Lower bounds from spin-reflection positivity for an open chain of 8 sites in the attractive Hubbard model

The eight sites have one orbital each, and the seven bonds are 1–2–…–8. The Hamiltonian is H = −t Σ hᵢⱼ + U Σ nᵢ↑nᵢ↓, where hᵢⱼ = Σσ (c†ᵢσ cⱼσ + h.c.) hops along a bond. Here t = 1 and U = −8, so energies are in units of t.

E(N) is the lowest energy of this finite lattice model with N electrons. We certify E(4) and its even neighbours.

Bounds are rounded outwards (lower ones down, upper ones up), unless marked ≈. Differences and percentages come from the printed numbers, and errors marked < are rounded up.

Every multiplet of 4 electrons has a state with two of each spin. Its amplitudes form a 28×28 matrix W, indexed by the up and down occupations a and b. H acts as L(W) = TW + WT + D∘W, where T is the one-body operator for two spinless fermions, ∘ multiplies entries and D(a, b) = −8a·b. So D is minus a Gram matrix.

Replacing a Hermitian W by |W| can't raise that term and changes no other, so some lowest state has W₀ ⪰ 0 (Lieb). If W ≻ 0 and L(W) ⪰ eW, then E(4) tr(W₀W) = tr(W₀L(W)) ≥ e tr(W₀W). This matrix form of Barta's bound needs only 28×28 factorizations for 784 amplitudes. The one-electron levels are ±1.879, ±1.532, ±1 and ±0.347. W = 1 has L(W) = 2T − 16, so the lowest two give e ≈ 2×(−3.411) − 16 = −22.822. The best determinant found gives −17.00768 and a converged Lanczos vector −17.69322. Errors below are measured from the latter, as shares of the correlation energy between the two, 0.68554.

The matrix exp(−βT) is a number-projected BCS state, and multiplying its entries by exp(−gD), a Gutzwiller factor, keeps it positive. With tr W² = 1 and δ = 10⁻⁷ added to the diagonal, the largest e and the Rayleigh quotient bracket E(4) (a dash is below −100):

β | g = 0 | g = 0.05 | g = 0.1 | g = 0.2 | g = 0.3
0.1 | [−20.5, −16.94] | [−21.2, −16.6] | [−21.7, −16.4] | [−22.3, −16.2] | [−22.6, −16.1]
0.2 | [−18.64, −17.39] | [−19.8, −17.15] | [−20.7, −16.87] | [−21.8, −16.4] | [−22.4, −16.2]
0.3 | [−22.3, −17.40] | [−18.60, −17.41] | [−19.8, −17.16] | [−21.3, −16.6] | [−22.1, −16.3]
0.5 | [−41, −16.6] | [−21.8, −17.42] | [−18.31, −17.47] | [−20.4, −16.93] | [−21.7, −16.4]
1 | [–, −14.2] | [−35, −16.3] | [−21.1, −17.37] | [−19.1, −17.34] | [−20.8, −16.75]
2 | [–, −12.3] | [−43, −14.9] | [−26.6, −16.6] | [−20.6, −17.42] | [−20.4, −16.91]

The best lower bound here, at β = 0.5 and g = 0.1, errs by 90%, and the best upper bound, at the same point, by 33%. Lanczos vectors grown from W = 1 needn't be positive, so δ is tuned for their lower bounds.

steps | least eigenvalue of W | δ | E(4) ≥ | error | E(4) ≤ | error
4 | 0.07 | 0.03 | −18.29 | 87% | −17.497 | 29%
8 | −0.01 | 0.03 | −18.38 | 100% | −17.654 | 5.7%
12 | 0.006 | 0.01 | −18.32 | 91% | −17.6872 | 0.88%
16 | 0.004 | 0.003 | −17.85 | 23% | −17.69246 | 0.11%
24 | 0.003 | 10⁻⁴ | −17.722 | 4.2% | −17.69321 | 0.0015%
32 | 0.003 | 10⁻⁵ | −17.6967 | 0.51% | −17.69322 | <0.002%

After 61 Lanczos steps, W's eigenvalues begin 0.581, 0.382, 0.345, 0.288 and 0.279. With δ = 10⁻⁷ it proves −17.69324 ≤ E(4) ≤ −17.69322, in 0.02 s. Other sectors go the same way.

N | size of W | free electrons | E(N) ≥ | E(N) ≤ | E(N) − E(N − 2)
2 | 8 | −3.758 | −8.9093 | −8.9092 | –
4 | 28 | −6.822 | −17.6933 | −17.6932 | [−8.7841, −8.7839]
6 | 56 | −8.822 | −26.2361 | −26.2360 | [−8.5429, −8.5427]
8 | 70 | −9.516 | −34.4209 | −34.4208 | [−8.1849, −8.1847]

So at N = 4 the next pair costs 0.2410 to 0.2414 more than the last, against 1.064 for free electrons.